A Delsarte–Yudin test of an eigenspace embedding of the Hall–Janko graph as a ground state of 1/r² on S⁶²

N = 100 classical particles lie on the unit sphere in ℝ⁶³, and r is the chord between two. The energy E sums 1/r² over all 4950 pairs, and E₀ is its minimum. The candidate is the vertices of the Hall–Janko graph, which is distance-regular with intersection array {36, 21; 1, 12}, projected on the eigenspace −4 of its adjacency matrix and normalized.

Bounds are rounded outwards (lower ones down, upper ones up). Unlike other decimals, differences from a bound (also as percentages) use its printed value.

A vertex has 36, 63 others at graph distances 1, 2. The eigenvalue equation for the inner products t_i at distance i reads 36t₁ = −4, 1 + 14t₁ + 21t₂ = −4t₁, so they are −1/9, 1/21. Their squares sum to 100/63 over all vertices, which confirms the dimension 100/(100/63) = 63.

With t = x·y = 1 − r²/2, a pair has f(t) = 1/(2 − 2t). The zonal polynomials of S⁶² are P₁ = t, P₂ = (63t² − 1)/62, P₃ = (65t³ − 3t)/62, … Decimals are calculated from unrounded values, and then rounded.
t | partners n | f | P₂ | P₃
−1/9 | 36 | 9/20 | −1/279 | 89/22599
1/21 | 63 | 21/40 | −3/217 | −629/287091
So E/N = ½ Σ n f = 1971/80. The candidate's structure factors S_k = 1 + Σ n P_k are S₁ = 0, S₂ = 0, S₃ = 123500/123039, so it's a 2-design. Any configuration's S_k are sums of squares, and for h = Σ c_k P_k,
2E/N = 100c₀ − h(1) + Σ n (f − h) + Σ_(k≥1) c_k S_k.
A bound needs h ≤ f and c₁, c₂, … ≥ 0.

Interpolating f at its own −1/9, −1/9, 1/21, 1/21 gives Newton coefficients 9/20, 81/200, 1701/4000, 35721/80000, and h = 20319/40000 + 0.5208958 P₁ + (19809/40000) P₂ + 0.4259042 P₃. It proves E₀/N ≥ 24.4237, and misses the candidate by (c₃S₃)/2 ≈ 0.214.

In an ideal 2-design, the 99 partners would have Σt = −1, Σt² = 37/63. Radau quadrature puts them at −1 and the root of 3087t + 13, that is at −1, −0.0042, with weights 0.59, 98.41. Let h touch f nearby. The divided differences of f at −1, 0, 0 are
order 0: 1/4, 1/2, 1/2
order 1: 1/4, 1/2
order 2: 1/4
Newton's products expand as
t + 1 = 1 + P₁
(t + 1)t = 1/63 + P₁ + (62/63) P₂
So h = 127/252 + (1/2) P₁ + (31/126) P₂. The slack f − h = (1/4)(t + 1)t²/(1 − t) is nonnegative on [−1, 1). Hence E₀/N ≥ (100c₀ − h(1))/2 = (100 × 127/252 − 5/4)/2, and
24.5734 ≤ E₀/N ≤ 24.6375.

These bounds differ by 0.0641, which is 12% of the 0.525 saved over random positions. Of the slack, 69.3% comes from t = −1/9 and 30.7% from t = 1/21.

Lower degrees give 24.50 (degree 1, contacts at −0.01).